An infinite GaS-type layer of BS, with a cell of 5.6 bohr and model ions

The sheet has two axes of 5.6 bohr at 120°, and each cell holds B at ±(0, 0, 1.85) and S at (1/3, 2/3, 3.6), (1/3, 2/3, −3.6), given as two fractions of those axes and a height z in bohr. The atoms are clamped model ions, with Z = 3, r_c = 0.9 for B, and Z = 6, r_c = 0.8 for S. They repel as point charges, and attract an electron by −Z[erf(2r/r_c + 2) + erf(2r/r_c − 2)]/2r. Electrons, N = 18 per cell, move in all of three-dimensional space with kinetic energy p²/2 and repulsion 1/r (atomic units). Bound the ground-state energy per cell, e, in the limit of large periodic supercells.

Bounds are rounded outwards (lower ones down, upper ones up). Gaps and percentages come from the printed numbers.

From below. Replace the repulsion by erf(r/s)/r with s = 1.4, which is smaller and has a positive Fourier transform. Its energy then lies above its tangent at any reference charge (Onsager). Neutralize each ion by Gaussian clouds ∝ exp(−r²/w²), with the charges B 1.6 (w = 1.8) + 1.4 (w = 2.2); S 3.4 (w = 1.7) + 2.6 (w = 1.6). The electrons become independent, and a cloud of charge q adds q erf(r/√(w² + s²))/r to its ion's potential, which makes it short-ranged:

r | 0.4 | 0.8 | 2 | 3 | 4
B | 0.95 | −0.065 | −0.37 | −0.082 | −0.016
S | 1.9 | −0.76 | −0.58 | −0.10 | −0.014

The constants per cell are −N/(s√π) = −7.254 for the electrons' self-energy, −18.122 for the clouds', and 2.879 from the leftover repulsions Σqq′ erfc(d/√(w² + w′² + s²))/d between sites at distance d. They come from these pairs, at unrounded d:

pair | d | number per cell | energy
B–S | 3.676 | 6 | 2.288
B–B | 3.700 | 1 | 0.235
B–B | 5.600 | 6 | 0.120
S–S | 5.600 | 6 | 0.144
B–S | 6.337 | 6 | 0.043
others | – | – | 0.049

Neumann walls can only lower the levels, so cut space at a centred slab of thickness 17. Outside it the potential exceeds −0.0019, so nothing there lies below the Fermi level, −0.0623. Each screened ion's potential is negative from the walls on, so adding its mirror images lowers the potential inside and makes it periodic. Those bands are certified with 1743 cosine and plane waves, where a Schur complement for the others costs 0.0064, and on 121 k-points, where concavity in k costs 0.042. With both allowances they sum to at least −6.437, and the occupied ones, with all but the farthest waves' part of that complement, are:

band | parity | near k = 0 | sampled range | electrons | energy
1 | even in z | −0.802 | −0.802 to −0.683 | 2 | −1.461
2 | odd in z | −0.789 | −0.789 to −0.676 | 2 | −1.441
3 | even in z | −0.391 | −0.466 to −0.365 | 2 | −0.827
4 | odd in z | −0.274 | −0.438 to −0.258 | 2 | −0.727
5 | even in z | −0.106 | −0.344 to −0.106 | 2 | −0.547
6 | odd in z | −0.099 | −0.326 to −0.099 | 2 | −0.463
7 | even in z | −0.106 | −0.262 to −0.106 | 2 | −0.406
8 | odd in z | −0.099 | −0.212 to −0.099 | 2 | −0.338
9 | even in z | −0.091 | −0.135 to −0.062 | 2 | −0.185
The energies total −6.395. Concavity, the farthest waves and rounding take off another 0.042.

From above. Take Bloch orbitals that vanish on the walls (1658 waves, periodic parts frozen around each of 36 k-points). Confining the electric field to the slab can only raise its energy (Thomson), which bounds the electrostatics by an Ewald sum over mirror images, whose cores only repel. The freezing damps exchange at separation r by no more than a factor 1 − (r/16)², and what lies beyond is negative and dropped.

trial state | kinetic | ions and Hartree ≤ | exchange ≤ | e ≤ | time
unpolarized | 9.958 | −27.481 | −5.717 | −23.24 | 77 s

The lower bound depends on the clouds as follows, each with its own s. The sums list the three constants in the order above, and gaps are relative to the trial state's exchange energy.

clouds | s | constants + bands | e ≥ | gap to −23.24, over 5.717 | time
points (w = 0) | 2.1 | −4.836 − 24.180 + 0.430 − 4.136 | −32.73 | 166% | 6 s
B 3 (w = 2); S 6 (w = 1.7) | 1.4 | −7.254 − 17.819 + 2.981 − 6.848 | −28.94 | 100% | 7 s
B 1.6 (w = 1.8) + 1.4 (w = 2.2); S 3.4 (w = 1.7) + 2.6 (w = 1.6) | 1.4 | −7.254 − 18.122 + 2.879 − 6.437 | −28.94 | 100% | 6 s

At fixed clouds, s trades two losses, measured here in the best trial state: the dropped repulsion erfc(r/s)/r, mirror images included, and the energy of the density's fluctuations about its mean.

s | dropped repulsion | fluctuations | constants + bands | e ≥
0.63 | 0.477 | 10.8 | −16.120 − 20.281 + 1.836 − 1.627 | −36.20
0.98 | 1.19 | 5.51 | −10.363 − 19.415 + 2.192 − 2.921 | −30.51
1.4 | 2.51 | 2.97 | −7.254 − 18.122 + 2.879 − 6.437 | −28.94
1.8 | 4.24 | 1.86 | −5.642 − 16.793 + 3.850 − 11.128 | −29.72
2.1 | 5.82 | 1.37 | −4.836 − 15.805 + 4.811 − 15.156 | −30.99

The walls can also be moved in. The spreads are the electrons' uncertified rms z.

slab | potential outside ≥ | e ≥ (Neumann) | spread | e ≤ (Dirichlet) | spread
13 | −0.13 | −29.17 | some at the floor | −22.97 | 3.31
15 | −0.019 | −28.96 | 3.41 | −23.20 | 3.37
17 | −0.0019 | −28.94 | 3.40 | −23.24 | 3.39

So −28.94 ≤ e ≤ −23.24, a gap of 0.317 per electron. Per cell it is 100% of the trial exchange energy and 25% of the upper bound's size. Narrowing the slab to 13 costs 0.23 below and 0.27 above, and there the proved floor outside, which is not sharp, limits the Fermi level. At s = 1.4 the two losses make up 44.0% and 52.1% of the gap, and the band sum's allowances 0.8%, which leaves 3.1% for the rest.